Frustrating spins 1/2 on a 10-site fragment of the simple cubic lattice

All 10 sites have spin s = 1/2. H = Σ J Sᵢ·Sⱼ over 13 bonds:
J = 1 on 1–2, 2–5, 4–5, 4–6, 4–8, 5–7, 5–9, 6–7, 7–10, 8–9, 9–10
J = −1 on 3–5
J = x on 1–3
As x rises from 0, bound the first point x* at which the ground state's total spin changes.

Bounds are rounded outwards (lower ones down, upper ones up), and the intercepts and slopes of the states' lines are rounded up. Percentages come from the printed bounds.

Write H = A + xB. For x ≤ 0, Lieb–Mattis applies to the sublattices {1,3,5,6,8,10} and {2,4,7,9}, of spins 6×1/2 = 3 and 4×1/2 = 2, so S = 1. Let E be the lowest energy with S = 1, and F that of the other 5 sectors. Certified diagonalization (<0.1 s) gives, at x = 0:
S | multiplets | energy ≥ | slope ⟨B⟩ ≤
0 | 42 | −4.320 | −0.147
1 | 90 | −4.651 | 0.130
2 | 75 | −3.649 | 0.230
3 | 35 | −2.274 | 0.250
4 | 9 | −0.277 | 0.249
The one sector left out has energy ≥ 2.499.

Split B into solvable pieces:
  S₁·S₃ ≥ −(1/2)×(1/2 + 1) = −0.75
So B ≥ −0.75. By Weyl, F ≥ −4.32 − 0.75x while E's state at x = 0 gives E ≤ −4.65 + 0.13x, so x* ≥ 0.33/0.88 ≥ 0.375.

E and F are concave, so they lie above their chords and below their states' lines ⟨A⟩ + x⟨B⟩. The spin holds while one of E's lines is under F's chords, and has changed once one of F's lines is under E's chords. A coarse scan first finds the spin changed at x = 1, so start there.
x = 1: E ≥ −4.72 with line −4.347 − 0.372x, and F ≥ −4.867 (S = 0) with line −4.16 − 0.706x.
  −4.65 + 0.13x minus F's chord is −0.33 at 0 and 0.347 at 1, so x* ≥ 1×0.33/0.677 ≥ 0.48.
  −4.16 − 0.706x minus E's chord is 0.491 at 0 and −0.146 at 1, so x* ≤ 1×0.491/0.637 ≤ 0.78.
x = 0.6: E ≥ −4.627 with line −4.569 − 0.095x, and F ≥ −4.594 (S = 0) with line −4.205 − 0.646x.
  [0, 0.6] is safe: at worst, at 0.6, −4.626 < −4.594.
  −4.569 − 0.095x minus F's chord is −0.032 at 0.6 and 0.203 at 1, so x* ≥ 0.6 + 0.4×0.032/0.235 ≥ 0.654.
  −4.205 − 0.646x minus E's chord is 0.0344 at 0.6 and −0.131 at 1, so x* ≤ 0.6 + 0.4×0.0344/0.1654 ≤ 0.684.
x = 0.7: E ≥ −4.6395 with line −4.527 − 0.1605x, and F ≥ −4.6593 (S = 0) with line −4.1907 − 0.6693x.
  −4.527 − 0.1605x minus F's chord is −0.0293 at 0.6 and 0.01995 at 0.7, so x* ≥ 0.6 + 0.1×0.0293/0.04925 ≥ 0.6594.
  −4.1907 − 0.6693x minus E's chord is 0.03472 at 0.6 and −0.01971 at 0.7, so x* ≤ 0.6 + 0.1×0.03472/0.05443 ≤ 0.6638.
x = 0.662: E ≥ −4.6338 with line −4.5445 − 0.1348x, and F ≥ −4.634 (S = 0) with line −4.196 − 0.6615x.
  −4.5445 − 0.1348x minus F's chord is −0.03138 at 0.6 and 0.0002624 at 0.662, so x* ≥ 0.6 + 0.062×0.03138/0.0316424 ≥ 0.6614.
  −4.196 − 0.6615x minus E's chord is 0.0341 at 0.6 and −0.000113 at 0.662, so x* ≤ 0.6 + 0.062×0.0341/0.034213 ≤ 0.6618.

So 0.6614 ≤ x* ≤ 0.6618. The width is 0.060% of the lower end, and Weyl's bound reached 57% of that end. To first order in x, S = 0 would cross at (−4.32 + 4.651)/(0.13 + 0.147) ≈ 1.19. Classical spins start to cant near 0.333. Further diagonalization finds a ground state with S = 0 at x = 0.664, 1, 1.5, 2, 3, 5 and 10.